H₂⁺ at a bond length of 2 in a spheroidal cavity and in an electric field: a lower bound from the local energy, built term by term

An electron moves around two fixed nuclei on the z axis: A, of charge 1, at z = −1, and B, of charge 1, at z = 1. Its distances are a from A and b from B. An electric field of 0.3 is parallel to z. A hard wall confines it to a + b ≤ 8. E is the ground-state energy. In atomic units, without the constant Coulomb energy between A and B,
  H = −∇²/2 + V, with V = −1/a − 1/b + 3z/10.
A large variational calculation gives E ≈ −1.266318 (computed). The task is to prove a lower bound without a basis set.

The configurations are |a − b| ≤ 2 ≤ a + b ≤ 8. Let c = (a² + b² − 4)/(2ab), the cosine of the angle between the directions to A and B. Also z = (a² − b²)/4. The lowest state is unique and has no nodes, so it is a function of a and b. With Δ = ∇²,
  |∇a|² = 1, |∇b|² = 1, ∇a·∇b = c, Δa = 2/a, Δb = 2/b.

The local energy of φ = exp(−S) is
  W = Hφ/φ = V + ΔS/2 − |∇S|²/2.
For any state ψ of this form, integration by parts gives ⟨ψ|H − W|ψ⟩ = ∫|∇ψ − ψ∇φ/φ|²/2 ≥ 0, so E ≥ inf W (Barta's inequality). Here S must be finite inside the region. It may have cusps, but no kink across a surface, which would add a delta function to W. W is concave in the coefficients of S, so optimizing them is a convex problem with one constraint for each configuration, and only a few constraints are active. Adding a multiple of f to S changes W at the rate Δf/2 − ∇S·∇f. It can raise the best bound by at most its coefficient times the sum of these rates, weighted by the active constraints' Lagrange multipliers. Limits are for ε → 0⁺. Where W diverges, the constraint is that its leading coefficient is not negative, and the rates are those of that coefficient. The rates use the printed coefficients. Multipliers and optimized values are only computed. The multipliers add up to 1, apart from those where W diverges, and negligible ones are left out. “Proved” means that W ≥ the bound, with its denominators cleared, was verified rigorously for all configurations by Bernstein subdivision. Proved bounds are rounded down, and the gaps and their percentages come from the bounds and E as printed.

Start with S = αa + βb + γ ln(8 − a − b), for which
  W = (α − 1)/a + (β − 1)/b + 3z/10 − γ/(a(8 − a − b)) − γ/(b(8 − a − b)) − γ/(8 − a − b)² − γc/(8 − a − b)² − (α − γ/(8 − a − b))²/2 − (β − γ/(8 − a − b))²/2 − c(α − γ/(8 − a − b))(β − γ/(8 − a − b)).
With γ = −0.02, β = 1 and α = 1, E ≥ −3.12 is proved, which leaves a gap of 1.9 to the computed E.
At the optimum, the active constraints are:
  (1) a = 2.68, b = 4.68 (on the axis, on the side of A): multiplier 1
  (2) a = 2 + ε, b = ε (at B): εW → β − γ/6 − 1, multiplier 1.8
  (3) a = ε, b = 2 + ε (at A): εW → α − γ/6 − 1, multiplier 1.7
Constraint (1) lies on a = b − 2, where
  W = (β − 1)/b − 3(b − 1)/10 − γ/(2b(5 − b)) − γ/(2(5 − b)(b − 2)) − γ/(2(5 − b)²) + (α − 1)/(b − 2) − (α + β − γ/(5 − b))²/2.

Each new term comes from a scan of simple ones, with constants sized from the variational wave function. Every candidate in turn is added, with all the coefficients roughly optimized, and one is picked by how much of the gap it closes, with a penalty for a long Δf. The other candidates shown are sampled afterwards, favouring those that gain, but leaving out any that beat it or nearly tie. Pairs of the candidates shown are tried too, though some may be skipped. A pair is kept only if it looks clearly better than those tried that include the term picked and have no tiny coefficient. The search also tries dropping a term that it added earlier, or changing any constant in it. These tries are reported only when they are adopted.

Round 1. About 60 candidates are tried for a term δf, including these:
  f = b/(0.5 + a), Δf = 2/(b(0.5 + a)) − 2b/(a(0.5 + a)²) − 2c/(0.5 + a)² + 2b/(0.5 + a)³.
  f = a², Δf = 6.
  f = ln(5 + a²), Δf = 6/(5 + a²) − 4a²/(5 + a²)².
  f = ln(20 + a² + b²), Δf = 4(64 + a² + b²)/(20 + a² + b²)².
  f = b/(1 + a), Δf = 2/(b(1 + a)) − 2b/(a(1 + a)²) − 2c/(1 + a)² + 2b/(1 + a)³.
With all the coefficients optimized again:
  f | rates at (1), (2), (3) | weighted sum | best δ | bound
  b/(0.5 + a) | 0.25, 0.4, −8 | −13 | −0.16 | −2.56
  a² | −8.1, 0, 0 | −8.1 | −0.088 | −2.54
  ln(5 + a²) | −0.76, 0, 0 | −0.76 | −0.89 | −2.61
  ln(20 + a² + b²) | −0.54, 0, 0 | −0.54 | −5.4 | −1.53
  b/(1 + a) | 0.10, 0.33, −2 | −2.7 | −1.1 | −2.28
Keep ln(20 + a² + b²), so that S = αa + βb + γ ln(8 − a − b) + δ ln(20 + a² + b²).
With δ = −5.4, γ = −0.8, β = 0.9 and α = 1.2, E ≥ −1.54 is proved, which leaves a gap of 0.27.
At the optimum, the active constraints are:
  (1) a = 0.76, b = 2.16 (on the side of A): multiplier 0.84
  (2) a = 2.3, b = 4.3 (on the axis, on the side of A): multiplier 0.13
  (3) a = 2.1, b = 0.1 (on the axis, on the side of B): multiplier 0.03
Constraint (3) lies on a = 2 + b, where
  W = (β − 1)/b + 3(1 + b)/10 + (α − 1)/(2 + b) − γ/(2(2 + b)(3 − b)) + 6δ/(24 + 4b + 2b²) − 2δ(2 + b)²/(24 + 4b + 2b²)² − 4δb(2 + b)/(24 + 4b + 2b²)² − 2δb²/(24 + 4b + 2b²)² − γ/(2b(3 − b)) − γ/(2(3 − b)²) − (α + β + 2δ(2 + b)/(24 + 4b + 2b²) + 2δb/(24 + 4b + 2b²) − γ/(3 − b))²/2.

Round 2. About 60 candidates are tried for a term ηf, including these:
  f = ln(5 + a²).
  f = ab/(1 + a + b), Δf = 2a/(b(1 + a + b)) + 2b/(a(1 + a + b)) + 2c/(1 + a + b) − 2a(2 + c)/(1 + a + b)² − 2b(2 + c)/(1 + a + b)² + 4ab(1 + c)/(1 + a + b)³.
  f = ln(3 − a + b), Δf = −2/(a(3 − a + b)) + 2/(b(3 − a + b)) + 2(c − 1)/(3 − a + b)².
  f = (a − b)²/(5 + (a − b)²), Δf = 10(20 − 27a² + 54ab − 27b² + a⁴ − 4a³b + 6a²b² − 4ab³ + b⁴)/(ab(5 + a² − 2ab + b²)³).
  f = a²/(5 + a²), Δf = 6/(5 + a²) − 14a²/(5 + a²)² + 8a⁴/(5 + a²)³.
With all the coefficients optimized again:
  f | rates at (1), (2), (3) | weighted sum | best η | bound
  ln(5 + a²) | 0.21, −0.53, −0.41 | 0.095 | 1.6 | −1.450
  ab/(1 + a + b) | 0.0079, −0.65, 5.4 | 0.084 | 0.32 | −1.518
  ln(3 − a + b) | −0.099, −0.040, 9.5 | 0.20 | 0.43 | −1.493
  (a − b)²/(5 + (a − b)²) | −0.10, −0.050, −2.4 | −0.16 | −0.27 | −1.496
  a²/(5 + a²) | 0.15, −0.31, −0.27 | 0.078 | 1.3 | −1.455
Keep ln(5 + a²), so that S = αa + βb + γ ln(8 − a − b) + δ ln(20 + a² + b²) + η ln(5 + a²).
With η = 1.6, δ = −6.8, γ = −0.5, β = 1.01 and α = 0.92, E ≥ −1.458 is proved, which leaves a gap of 0.19.
At the optimum, the active constraints are:
  (1) a = 0.76, b = 1.81 (on the side of A): multiplier 0.619
  (2) a = 2.2, b = 4.2 (on the axis, on the side of A): multiplier 0.36
  (3) a = 2.22, b = 0.22 (on the axis, on the side of B): multiplier 0.02
  (4) a = 0.01, b = 1.99 (between A and B, on the side of A): multiplier 0.001

Round 3. About 55 candidates are tried for a term ζf, including these:
  f = b²/(20 + b²), Δf = 6/(20 + b²) − 14b²/(20 + b²)² + 8b⁴/(20 + b²)³.
  f = b/(3 + a), Δf = 2/(b(3 + a)) − 2b/(a(3 + a)²) − 2c/(3 + a)² + 2b/(3 + a)³.
  f = (a − b)⁵, Δf = 10(a − b)⁴/a − 10(a − b)⁴/b + 40(1 − c)(a − b)³.
  f = ln(5 + b), Δf = 2/(b(5 + b)) − 1/(5 + b)².
  f = 1/(a² + b²), Δf = −4(8 − a² − b²)/(a² + b²)³.
One more from the sample is left out, because its weighted sum of rates is unreliable.
With all the coefficients optimized again:
  f | rates at (1), (2), (3), (4) | weighted sum | best ζ | bound
  b²/(20 + b²) | 0.088, −0.13, 0.12, 0.23 | 0.010 | 3.3 | −1.439
  b/(3 + a) | 0.14, −0.077, 0.56, −21 | 0.049 | 0.88 | −1.433
  (a − b)⁵ | −26, 17, −330, 7200 | −9.4 | −0.00071 | −1.448
  ln(5 + b) | 0.068, −0.11, 0.57, 0.21 | 0.014 | 9.3 | −1.408
  1/(a² + b²) | −0.037, 0.033, 0.25, −0.39 | −0.0064 | no gain (meaning under about 1% of what is left to gain)
Keep ln(5 + b), so that S = αa + βb + γ ln(8 − a − b) + δ ln(20 + a² + b²) + η ln(5 + a²) + ζ ln(5 + b).
With ζ = 9, η = 1, δ = −4.3, γ = −0.9, β = −0.66 and α = 0.85, E ≥ −1.411 is proved, which leaves a gap of 0.14.
At the optimum, the active constraints are:
  (1) a = 0.8, b = 2.02 (on the side of A): multiplier 0.73
  (2) a = 2.22, b = 4.22 (on the axis, on the side of A): multiplier 0.16
  (3) a = 2.41, b = 0.41 (on the axis, on the side of B): multiplier 0.11
  (4) a = ε, b = 2 + ε (at A): εW → α − γ/6 − 1, multiplier 0.17

Round 4. About 50 candidates are tried for a term κf, including these:
  f = 1/(a + b), Δf = −8/(ab(a + b)³).
  f = (a − b)², Δf = 12 − 4a/b − 4b/a − 4c.
  f = ln(3 + a − b), Δf = 2/(a(3 + a − b)) − 2/(b(3 + a − b)) + 2(c − 1)/(3 + a − b)².
  f = b/(0.5 + a).
  f = (a − b)²/(5 + (a − b)²).
  f = ln(3 − a + b).
With all the coefficients optimized again:
  f | rates at (1), (2), (3), (4) | weighted sum | best κ | bound
  1/(a + b) | 0.062, 0.069, 0.25, −0.25 | 0.041 | 0.52 | −1.395
  (a − b)² | 1.5, −0.85, −8.1, −4 | −0.61 | −0.058 | −1.390
  ln(3 + a − b) | −0.23, 0.21, −0.40, 1 | −0.0083 | no gain
  b/(0.5 + a) | 0.68, 0.20, 0.21, −8 | −0.81 | −0.0081 | −1.405
  (a − b)²/(5 + (a − b)²) | 0.0072, −0.053, −0.50, −0.25 | −0.10 | −0.37 | −1.377
  ln(3 − a + b) | −0.050, −0.043, 2.0, −0.2 | 0.14 | 1.4 | −1.337
Keep ln(3 − a + b), so that S = αa + βb + γ ln(8 − a − b) + δ ln(20 + a² + b²) + η ln(5 + a²) + ζ ln(5 + b) + κ ln(3 − a + b).
With κ = 1.5, ζ = 22, η = −0.6, δ = 3.6, γ = −0.97, β = −4.23 and α = 1.18, E ≥ −1.339 is proved, which leaves a gap of 0.073.

In all, S = 1.18a − 4.23b − 0.97 ln(8 − a − b) + 3.6 ln(20 + a² + b²) − 0.6 ln(5 + a²) + 22 ln(5 + b) + 1.5 ln(3 − a + b)
gives E ≥ −1.339. The gap is 3.9% of the first one. Optimized, all the terms give −1.337, and leaving out one that was added earlier would give:
  without ln(20 + a² + b²): −1.347
  without ln(5 + a²): −1.340
  without ln(5 + b): −1.449